Bound states of a waveguide junction with four leads

· · A · · · · · · ·
· B C · D · · · · ·
· · E F G H I J · ↑
← K L · · M · N O P
· Q R · · · · ↓ · ↓

The lettered columns are 4, 4, 4, 3, 3, 3, 4, 5 and 3 wide, and the rows, from the top, 3, 3, 4, 4 and 4 high. Each arrow continues its row or column to infinity. With hard walls, bound the eigenvalues λₙ of −∇² below the continuum.

Bounds are rounded outwards (lower ones down, upper ones up). Gaps and binding energies come from the printed numbers.

The leads are 3 and 4 wide, so the continuum's edge is π²/16 = 0.6168503. Cutting off the leads and separating these pieces, with Neumann conditions on all sides that aren't entirely wall, can only lower any level that lies below the edge:

piece | size | hard on | levels/π²
AC | 4×6 | right, top | (1/8)² + (1/12)² = 13/576; too high: (1/8)² + (1/4)² = 5/64
B | 4×3 | left, bottom, top | too high: (1/8)² + (1/3)² = 73/576
DG | 3×7 | bottom, top | 0 + (1/7)² = 1/49; too high: 0 + (2/7)² = 4/49
E, N | 4×4 | left | (1/8)² + 0 = 1/64; too high: (1/8)² + (1/4)² = 5/64
F | 4×4 | bottom, top | too high: 0 + (1/4)² = 1/16
HIJ | 10×4 | right, top | (1/20)² + (1/8)² = 29/1600; (3/20)² + (1/8)² = 61/1600; too high: (1/4)² + (1/8)² = 5/64
KLQR | 8×8 | right, bottom | (1/16)² + (1/16)² = 1/128; (1/16)² + (3/16)² = 5/128; (3/16)² + (1/16)² = 5/128; too high: (3/16)² + (3/16)² = 9/128
M | 3×4 | left, right, bottom | too high: (1/3)² + (1/8)² = 73/576
O | 5×4 | bottom, top | too high: 0 + (1/4)² = 1/16
P | 3×4 | right | (1/6)² + 0 = 1/36; too high: (1/6)² + (1/4)² = 13/144

With ten values below 1/16, at most ten levels lie there. Hard walls around KLQR (8×8, with 1/32) prove at least one.

Cut each lead off. A hard wall at the cut raises the levels. A Robin wall with the coefficient κ = √(t − ε), where t is that lead's threshold, can only lower any level that lies below the energy ε. With ε at the edge, finite elements (Lehmann–Goerisch from below, Ritz from above) bracket the count:

lead kept, in widths | Robin levels ≥ | hard levels ≤ | count | time
0 | 0.2632, 0.4273, 0.4731, 0.5348, 0.5947, 0.6373 | 0.2918, 0.4768, 0.5187, 0.5559, 0.6562 | 4 to 5 | 0.5 s
1/2 | 0.2777, 0.4664, 0.4751, 0.5365, 0.6069, 0.6412 | 0.2802, 0.4753, 0.4865, 0.5397, 0.6490 | 4 to 5 | 0.5 s
3/2 | 0.2789, 0.4736, 0.4768, 0.5375, 0.6104, 0.6388 | 0.2790, 0.4741, 0.4776, 0.5379, 0.6298 | 4 to 5 | 0.6 s

Putting ε at each level gives the lower bounds below, and trial tails that decay at the rate κ give the upper ones. Binding is the edge minus the upper bound.

n | widest lead's κ | lower | upper | binding/edge | gap/binding
1 | 0.5812 | 0.278929 | 0.278931 | 54.8% | 0.00059%
2 | 0.3781 | 0.473819 | 0.473848 | 23.2% | 0.020%
3 | 0.3736 | 0.477174 | 0.477204 | 22.6% | 0.021%
4 | 0.2812 | 0.537692 | 0.537719 | 12.8% | 0.034%
5 | 0.05276 | 0.6140597 | 0.6140638 | 0.45% | 0.15%

So exactly five levels lie below the edge, and the hard walls miss one. The maps give the trial probabilities in percent (uncertified), with the sign of ψ, or ± where both signs matter.

n = 1, with 1% in the leads:
 · <1  ·  ·  ·  ·  ·  ·  ·
<1 <1  · <1  ·  ·  ·  ·  ·
 ·  2 <1 <1 <1 <1 <1  ·  ·
28 28  ·  · <1  · <1 <1 <1
21 20  ·  ·  ·  ·  ·  ·  ·

n = 2, with 3% in the leads:
  ·  +1   ·   ·   ·   ·   ·   ·   ·
 <1  +8   ·  <1   ·   ·   ·   ·   ·
  · +27  +8  +3  +3  +3  +9   ·   ·
 −1  +4   ·   ·  <1   · +22  +6  <1
 −1  −1   ·   ·   ·   ·   ·   ·   ·

n = 3, with 5% in the leads:
  ·  −1   ·   ·   ·   ·   ·   ·   ·
 <1  −8   ·  <1   ·   ·   ·   ·   ·
  · −24  −6  <1  <1  +2 +11   ·   ·
 +1  −3   ·   ·  <1   · +30  +8  <1
 +1  <1   ·   ·   ·   ·   ·   ·   ·

n = 4, with 1% in the leads:
  ·  <1   ·   ·   ·   ·   ·   ·   ·
 <1  −2   ·  +2   ·   ·   ·   ·   ·
  ·  −3  +5 +32 +36  +9  ±1   ·   ·
 <1  −1   ·   ·  +2   ·  −4  −2  <1
 <1  <1   ·   ·   ·   ·   ·   ·   ·

n = 5, with 66% in the leads:
  ·  <1   ·   ·   ·   ·   ·   ·   ·
 <1  +2   ·  <1   ·   ·   ·   ·   ·
  ·  ±1  <1  <1  <1  <1  <1   ·   ·
+17  −5   ·   ·  <1   ·  <1  <1  <1
 ±2  −7   ·   ·   ·   ·   ·   ·   ·